Certifying the spin gap of a C₁₂H₁₂ dication with one hexagon in the Hubbard model

The neutral parent is C₁₂H₁₂, with the SMILES [CH2]C(=C)C1=CC(=C)C=C([CH2])C1=C. Its 12 carbons, numbered in that order, have one π orbital each, and the 12 bonds are 1–2–3, 4–5–6–7, 8–9–10, 11–12, 2–4, 4–11, 6–8 and 9–11. The Hamiltonian is H = −t Σ hᵢⱼ + U Σ nᵢ↑nᵢ↓, where hᵢⱼ = Σσ (c†ᵢσ cⱼσ + h.c.) hops along a bond. Here t = 1 and U = 2, so energies are in units of t.

For 10 π electrons in this finite lattice model, E(S) is the lowest energy with total spin S. Which spin lies lowest, and by how much?

Bounds are rounded outwards (lower ones down, upper ones up). Gaps and ratios come from the rounded numbers.

The Hückel levels are ±2.353, ±1.732, ±1.519, ±1, ±0.396 and 0 (twice), so 10 free electrons close a shell below a gap of 0.396. The table has the first four of the six possible spins.

S | multiplets | free electrons | E(S) ≤ (Lanczos vector)
0 | 169,884 | −14.00 | −10.512
1 | 283,140 | −13.60 | −10.403
2 | 141,570 | −12.60 | −9.900
3 | 30,030 | −10.69 | −8.670

The trial states suggest Δ = E(1) − E(0) ≈ 0.109, but a positive lower bound on Δ needs a lower bound on E(1) above −10.512. We minimize ⟨H⟩ over moments for which ⟨A†B⟩ is a positive semidefinite matrix, and verify the dual solution in interval arithmetic. The sector enters as ⟨A†Z⟩ = 0 for Z = Σnᵢ − 10 and the total Sᶻ − S and S⁺, which annihilate a multiplet's top state. Moments are averaged over the symmetry (1↔3). Rung 0 draws A and B from 1, cᵢσ, nᵢ, nᵢ↑nᵢ↓, cᵢ↑cᵢ↓ and the spins Sᵢ, and each later rung adds a family, all together with adjoints, spin-rotated images and i ↔ j.

rung | added | moments | seconds | E(0) ≥ | E(1) ≥ | Δ ≥ | Δ ≤
0 | – | 413 and 758 | 1.3 | −14.000 | −13.604 | −3.092 | 3.597
1 | nᵢ↓cᵢ↑ on the 12 atoms | 580 and 1092 | 2.0 | −11.192 | −10.983 | −0.471 | 0.789
2 | Sᶻᵢcⱼ↑ + S⁻ᵢcⱼ↓ on the 12 bonds | 1188 and 2354 | 11 | −10.845 | −10.707 | −0.195 | 0.442
3 | c†ⱼ↓cᵢ↑cᵢ↓ on the 12 bonds | 2116 and 4271 | 57 | −10.804 | −10.671 | −0.159 | 0.401

No rung proves Δ > 0: the last leaves 0.268 between the bounds on E(1), which is 2.5 times the expected gap. The differences of each rung's two lower bounds, 0.209, 0.138 and 0.133 from rung 1 on, are only estimates. At rung 1, a rotation-invariant mixture with only ⟨S²⟩ ≥ 2 has 580 moments and gives E(1) ≥ −11.192, a loss of 0.209. Keeping Sᶻ = 1 but dropping the condition on S⁺ gives −10.983, with no loss at these digits.

Some uncertified moments at rung 3, beside the symmetry-averaged trial states', are:

moment | S = 0, optimum | S = 0, trial | S = 1, optimum | S = 1, trial
⟨Sᶻ₁⟩ | 0.000 | 0.000 | 0.178 | 0.309
⟨Sᶻ₂⟩ | 0.000 | 0.000 | −0.013 | −0.055
⟨Sᶻ₄⟩ | 0.000 | 0.000 | 0.045 | 0.047
⟨Sᶻ₅⟩ | 0.000 | 0.000 | 0.090 | 0.129
⟨Sᶻ₆⟩ | 0.000 | 0.000 | −0.008 | −0.017
⟨Sᶻ₇⟩ | 0.000 | 0.000 | 0.192 | 0.144
⟨Sᶻ₈⟩ | 0.000 | 0.000 | 0.068 | −0.012
⟨Sᶻ₉⟩ | 0.000 | 0.000 | 0.001 | −0.002
⟨h₁₂⟩ | 1.197 | 1.215 | 1.167 | 1.151
⟨h₂₄⟩ | 0.783 | 0.734 | 0.826 | 0.826
⟨h₄₅⟩ | 1.246 | 1.414 | 1.147 | 1.145
⟨h₄,₁₁⟩ | 0.922 | 0.804 | 0.931 | 0.921
⟨h₅₆⟩ | 0.943 | 0.867 | 0.982 | 0.954
⟨h₆₇⟩ | 1.228 | 1.253 | 1.182 | 1.246
⟨h₆₈⟩ | 1.015 | 1.048 | 1.000 | 0.981
⟨h₈₉⟩ | 1.062 | 1.085 | 1.050 | 1.069
electrons per orbital at −1.000 | 1.860 | 1.878 | 1.780 | 1.867
electrons per orbital at −0.396 | 1.342 | 1.765 | 1.021 | 0.985
electrons per orbital at 0.000 | 0.361 | 0.118 | 0.575 | 0.543
electrons per orbital at 0.396 | 0.118 | 0.133 | 0.110 | 0.075

For other values of U the first rungs give these lower bounds on Δ.

U | E(0) ≤ | E(1) ≤ | difference | rung 1 | rung 2
1 | −12.032 | −11.812 | 0.220 | 0.019 | 0.100
4 | −8.497 | −8.509 | −0.012 | −1.267 | −0.596
8 | −6.685 | −6.721 | −0.036 | −2.042 | −0.869
16 | −5.518 | −5.534 | −0.016 | −2.504 | −1.004